Order of two Bloch levels at A in a hexagonal lattice with space group P6̄m2

A particle in the infinite continuum has H = −∇² + V, with

V = −0.2 C₁ − 0.1 C₂ + 0.1 C₃
C₁ = cos z
C₂ = [cos x + cos y + cos(x − y)] cos z
C₃ = [sin x − sin y − sin(x − y)] cos z

The coordinates are the phases bᵢ·r of the cell's reciprocal basis, so ∇² = ∂x² + ∂x∂y + ∂y² + 0.5∂z², with energies in units of ħ²b₁²/2m. Reciprocal vectors G = (h, j, l) have integer entries, and |G|² = h² + hj + j² + 0.5l².

At Bloch vector k = (0, 0, 1/2), sector A is even under (x, y, z) → (−y, −x, z), and odd under (−y, x − y, −z). Sector B is even under (−x + y, y, z) and (−y, −x, −z). Bound their lowest levels, E_A and E_B, and Δ = E_B − E_A.

Bounds are rounded outwards (lower ones down, upper ones up). Percentages, and bounds on Δ for this V, come from the printed numbers.

Term by term V ≥ −(0.2×1 + 0.1×3 + 0.1×3) = −0.8, and subdividing the cell proves V ≥ v = −0.501.

Sector A has symmetrized waves of kinetic energy 0.125, 1.125, 1.125, …, of which nine are needed.

function | kinetic energy t | mean square
f₁ = sin(z/2) | 0.125 | 1/2
f₂ = [sin x − sin y − sin(x − y)] sin(z/2) | 1.125 | 3/4
f₃ = [cos x + cos y + cos(x − y)] sin(z/2) | 1.125 | 3/4
f₄ = sin(3z/2) | 1.125 | 1/2
f₅ = [sin x − sin y − sin(x − y)] sin(3z/2) | 2.125 | 3/4
f₆ = [cos x + cos y + cos(x − y)] sin(3z/2) | 2.125 | 3/4
f₇ = sin(5z/2) | 3.125 | 1/2
f₈ = [sin x − sin y − sin(x − y)] sin(5z/2) | 4.125 | 3/4
f₉ = [cos x + cos y + cos(x − y)] sin(5z/2) | 4.125 | 3/4

C₁f₁ = −(1/2) f₁ + (1/2) f₄
C₂f₁ = −(1/2) f₃ + (1/2) f₆
C₃f₁ = −(1/2) f₂ + (1/2) f₅
Vf₁ = 0.1 f₁ − 0.05 f₂ + 0.05 f₃ − 0.1 f₄ + 0.05 f₅ − 0.05 f₆
C₁f₄ = (1/2) f₁ + (1/2) f₇
C₂f₄ = (1/2) f₃ + (1/2) f₉
C₃f₄ = (1/2) f₂ + (1/2) f₈
Vf₄ = −0.1 f₁ + 0.05 f₂ − 0.05 f₃ − 0.1 f₇ + 0.05 f₈ − 0.05 f₉

So f₁ has energy θ = 0.125 + 0.1 = 0.225, and squared couplings (after normalization) w₂ = 0.05²×(3/2) = 0.00375, w₃ = 0.05²×(3/2) = 0.00375, w₄ = 0.1² = 0.01, w₅ = 0.05²×(3/2) = 0.00375 and w₆ = 0.05²×(3/2) = 0.00375. Orthogonal to f₁ and f₄, H ≥ t + v ≥ 1.125 − 0.501 = 0.624. So E = 0.1947 is a lower bound if the Schur complement of H − E on f₁ and f₄ is nonnegative. Each other function lowers that by at most the product of its couplings over t + v − E, which leaves 1/2 × [[a, b], [b, c]], with
a = 0.0303 − 0.0075/0.4293 − 0.0075/1.4293 ≥ 0.00758
c = 0.9303 − 0.0075/0.4293 − 0.01/2.4293 − 0.0075/3.4293 ≥ 0.90652
|b| = |−0.1 + 0.0075/0.4293| ≤ 0.08253
As a > 0 and ac ≥ b², E_A ≥ 0.1947. From above, f₁ + u f₄ has energy (0.225 − 0.2 u + 1.125 u²)/(1 + u²), and u = 0.11 gives E_A ≤ 0.2141.

Sector B starts at t = 0.125, 1.125, 1.125, …, of which nine are needed.

function | t | mean square
g₁ = cos(z/2) | 0.125 | 1/2
g₂ = [cos x + cos y + cos(x − y)] cos(z/2) | 1.125 | 3/4
g₃ = [sin x − sin y − sin(x − y)] cos(z/2) | 1.125 | 3/4
g₄ = cos(3z/2) | 1.125 | 1/2
g₅ = [cos x + cos y + cos(x − y)] cos(3z/2) | 2.125 | 3/4
g₆ = [sin x − sin y − sin(x − y)] cos(3z/2) | 2.125 | 3/4
g₇ = cos(5z/2) | 3.125 | 1/2
g₈ = [cos x + cos y + cos(x − y)] cos(5z/2) | 4.125 | 3/4
g₉ = [sin x − sin y − sin(x − y)] cos(5z/2) | 4.125 | 3/4

C₁g₁ = (1/2) g₁ + (1/2) g₄
C₂g₁ = (1/2) g₂ + (1/2) g₅
C₃g₁ = (1/2) g₃ + (1/2) g₆
Vg₁ = −0.1 g₁ − 0.05 g₂ + 0.05 g₃ − 0.1 g₄ − 0.05 g₅ + 0.05 g₆
C₁g₄ = (1/2) g₁ + (1/2) g₇
C₂g₄ = (1/2) g₂ + (1/2) g₈
C₃g₄ = (1/2) g₃ + (1/2) g₉
Vg₄ = −0.1 g₁ − 0.05 g₂ + 0.05 g₃ − 0.1 g₇ − 0.05 g₈ + 0.05 g₉

Here θ = 0.125 − 0.1 = 0.025, and w₂ = 0.05²×(3/2) = 0.00375, w₃ = 0.05²×(3/2) = 0.00375, w₄ = 0.1² = 0.01, w₅ = 0.05²×(3/2) = 0.00375 and w₆ = 0.05²×(3/2) = 0.00375. Keeping g₁ and g₄, with E = −0.0029 below 1.125 − 0.501:
a = 0.0279 − 0.0075/0.6269 − 0.0075/1.6269 ≥ 0.01132
c = 1.1279 − 0.0075/0.6269 − 0.01/2.6269 − 0.0075/3.6269 ≥ 1.11006
|b| = |−0.1 − 0.0075/0.6269| ≤ 0.11197
As a > 0 and ac ≥ b², E_B ≥ −0.0029. From above, g₁ + u g₄ has energy (0.025 − 0.2 u + 1.125 u²)/(1 + u²), and u = 0.09 gives E_B ≤ 0.0160.

So far −0.217 ≤ Δ ≤ −0.1787, which already puts B lower. Now let P project on a sector's n functions of least kinetic energy, listed above or not. Ritz's upper bound ignores the rest. Schur's lower bound keeps the couplings to them, but lowers V to −0.501 among them. Aronszajn's lowers W = V + 0.501 ≥ 0 to WP(PWP)⁻¹PW, and also bounds the second level, which Temple's inequality needs.

sector | n | Ritz (upper) | Schur | Aronszajn | Temple | (upper − best lower)/splitting | time
A | 1 | 0.225 | 0.180 | 0.183 | 0.162 | 21% | 5 ms
A | 4 | 0.2079 | 0.2030 | 0.2030 | 0.1995 | 2.4% | 5 ms
A | 13 | 0.2042197 | 0.2042157 | 0.2042158 | 0.2041965 | 0.0019% | 6 ms
B | 1 | 0.025 | −0.008 | −0.006 | −0.017 | 15% | 5 ms
B | 4 | 0.0077 | 0.0024 | 0.0026 | −0.0018 | 2.5% | 5 ms
B | 13 | 0.0036205 | 0.0036157 | 0.0036158 | 0.0035941 | 0.0023% | 6 ms
B | 35 | 0.00361617 | 0.00361616 | 0.00361616 | 0.00361616 | 5.0×10⁻⁶% | 8 ms

Hence −0.20060354 ≤ Δ ≤ −0.20059963, and B is lower. Among all the levels at this k (uncertified), E_A is band 2 and E_B is band 1.

First-order perturbation theory gives Δ = −0.2. Second order gives 0.225 − 0.0175/1 − 0.0075/2 ≈ 0.20375 for A, which is provably too low, by about 0.23% of |Δ|. For B it gives 0.025 − 0.0175/1 − 0.0075/2 ≈ 0.00375, which is provably too high, by about 0.067% of |Δ|.

With λV in place of V, second order predicts Δ ≈ −0.2 λ.

λ | predicted | certified Δ
−1 | 0.200 | [0.200, 0.201]
0.25 | −0.0500 | [−0.0501, −0.0500]
0.5 | −0.100 | [−0.101, −0.100]
1 | −0.200 | [−0.201, −0.200]
2 | −0.400 | [−0.405, −0.404]
4 | −0.800 | [−0.821, −0.820]